Bounding H² instead of H: five Pauli strings on three qubits

Each site has a spin ½ with Pauli matrices X, Y, Z, and a string is a product of these. Enclose the lowest eigenvalue E₀ of
  (a) H = 4Z₁X₂ + 2X₂X₃ + 4Z₂X₃ − 4Z₂Z₃ + 3Z₂Y₃
  (b) H = −2Z₁X₂ − 3X₂X₃ + 3Z₂X₃ + Z₂Z₃ − Z₂Y₃
  (c) H = −Z₁X₂ + X₂X₃ + Z₂X₃ + Z₂Z₃ − Z₂Y₃

Bounds are rounded outwards (lower ones down, upper ones up). Percentages come from the rounded numbers as printed.

(a) A sum Σ aP of mutually anticommuting strings squares to Σ a², so it is at least −√(Σ a²). Splitting the terms into such groups,
  4Z₁X₂ + 4Z₂X₃ − 4Z₂Z₃ + 3Z₂Y₃ ≥ −√(16 + 16 + 16 + 9) = −√57
  2X₂X₃ ≥ −2
and E₀ ≥ −2 − √57 ≥ −9.5499.

In H², only commuting pairs leave cross terms:
  2(4Z₁X₂)(2X₂X₃) = 16Z₁X₃
  2(2X₂X₃)(−4Z₂Z₃) = 16Y₂Y₃
  2(2X₂X₃)(3Z₂Y₃) = 12Y₂Z₃
So H² = 61 + 16Z₁X₃ + 16Y₂Y₃ + 12Y₂Z₃.

Grouping again,
  16Z₁X₃ + 12Y₂Z₃ + 16Y₂Y₃ ≤ √(256 + 144 + 256) = 4√41
Thus H² ≤ 61 + 4√41 and E₀ ≥ −9.3066.

For an upper bound, take these blocks side by side (unnormalized, with Z = 1 on ↑):
  |↓⟩ on site 1, with ⟨Z₁⟩ = −1
  7|↑↑⟩ + (−4 − 2i)|↑↓⟩ + (1 + 2i)|↓↑⟩ + (−6 + i)|↓↓⟩ on sites 2 and 3, with ⟨X₂⟩ = 58/111, ⟨X₂X₃⟩ = −100/111, ⟨Z₂X₃⟩ = −16/37, ⟨Z₂Y₃⟩ = −18/37, ⟨Z₂Z₃⟩ = 61/111
A term's mean is the product of its parts' means in the blocks. This gives ⟨H⟩ = 4·(−1)·(58/111) + 2·(−100/111) + 4·(−16/37) − 4·(61/111) + 3·(−18/37) = −1030/111 ≤ −9.2792.

Hence −9.3066 ≤ E₀ ≤ −9.2792, a gap of 0.30% of the trial energy's depth below the spectrum's mean (at 0). Numerically (uncertified) E₀ ≈ −9.30658, so the upper bound has over 99% of the slack.

(b) Grouping the terms,
  −2Z₁X₂ + Z₂Z₃ − Z₂Y₃ ≥ −√(4 + 1 + 1) = −√6
  −3X₂X₃ + 3Z₂X₃ ≥ −√(9 + 9) = −3√2
and E₀ ≥ −3√2 − √6 ≥ −6.6922.

The cross terms are
  2(−2Z₁X₂)(−3X₂X₃) = 12Z₁X₃
  2(−3X₂X₃)(Z₂Z₃) = 6Y₂Y₃
  2(−3X₂X₃)(−Z₂Y₃) = 6Y₂Z₃
So H² = 24 + 12Z₁X₃ + 6Y₂Y₃ + 6Y₂Z₃.

Grouping again,
  12Z₁X₃ + 6Y₂Z₃ + 6Y₂Y₃ ≤ √(144 + 36 + 36) = 6√6
Thus H² ≤ 24 + 6√6 and E₀ ≥ −6.2207.

For an upper bound, start from the uniform mixture with Z₁X₂ = X₂X₃ = 1. With c = cos θ and s = sin θ, U = exp(iθG/2) has U†PU = cP + i·sPG if P anticommutes with G. Apply U in turn for
  G = Y₂, c₁ = 15/17, s₁ = −8/17
  G = Z₁Y₂Z₃, c₂ = 15/17, s₂ = −8/17
  G = Z₁Y₂Y₃, c₃ = 15/17, s₃ = 8/17
Only products of the fixed strings have nonzero means in the starting state, so ⟨Z₁X₂⟩ = c₁c₂c₃ = 3375/4913, ⟨X₂X₃⟩ = c₁ = 15/17, ⟨Z₂X₃⟩ = s₁ = −8/17, ⟨Z₂Z₃⟩ = c₁s₂ = −120/289, ⟨Z₂Y₃⟩ = c₁c₂s₃ = 1800/4913. This gives ⟨H⟩ = −2·(3375/4913) − 3·(15/17) + 3·(−8/17) − 120/289 − 1800/4913 ≤ −6.2143.

Hence −6.2207 ≤ E₀ ≤ −6.2143, a gap of 0.10% of the trial energy's depth below the spectrum's mean (at 0). Numerically E₀ ≈ −6.22069, so the upper bound has over 99% of the slack.

(c) Grouping the terms,
  −Z₁X₂ + Z₂X₃ + Z₂Z₃ − Z₂Y₃ ≥ −√(1 + 1 + 1 + 1) = −2
  X₂X₃ ≥ −1
and E₀ ≥ −3.

The cross terms are
  2(−Z₁X₂)(X₂X₃) = −2Z₁X₃
  2(X₂X₃)(Z₂Z₃) = −2Y₂Y₃
  2(X₂X₃)(−Z₂Y₃) = −2Y₂Z₃
So H² = 5 − 2Z₁X₃ − 2Y₂Y₃ − 2Y₂Z₃.

Grouping again,
  −2Z₁X₃ − 2Y₂Z₃ − 2Y₂Y₃ ≤ √(4 + 4 + 4) = 2√3
Thus H² ≤ 5 + 2√3 and E₀ ≥ −2.9094.

For an upper bound, take these blocks side by side:
  |↑⟩ on site 1, with ⟨Z₁⟩ = 1
  (3 + 2i)|↑↑⟩ − 6|↑↓⟩ + (5 − i)|↓↑⟩ + (−1 − 2i)|↓↓⟩ on sites 2 and 3, with ⟨X₂⟩ = 19/40, ⟨X₂X₃⟩ = −37/40, ⟨Z₂X₃⟩ = −3/8, ⟨Z₂Y₃⟩ = 23/40, ⟨Z₂Z₃⟩ = −11/20
This gives ⟨H⟩ = −19/40 − 37/40 − 3/8 − 11/20 − 23/40 = −29/10 = −2.9.

Hence −2.9094 ≤ E₀ ≤ −2.9, a gap of 0.32% of the trial energy's depth below the spectrum's mean (at 0). Numerically E₀ ≈ −2.90931, so the upper bound has over 99% of the slack.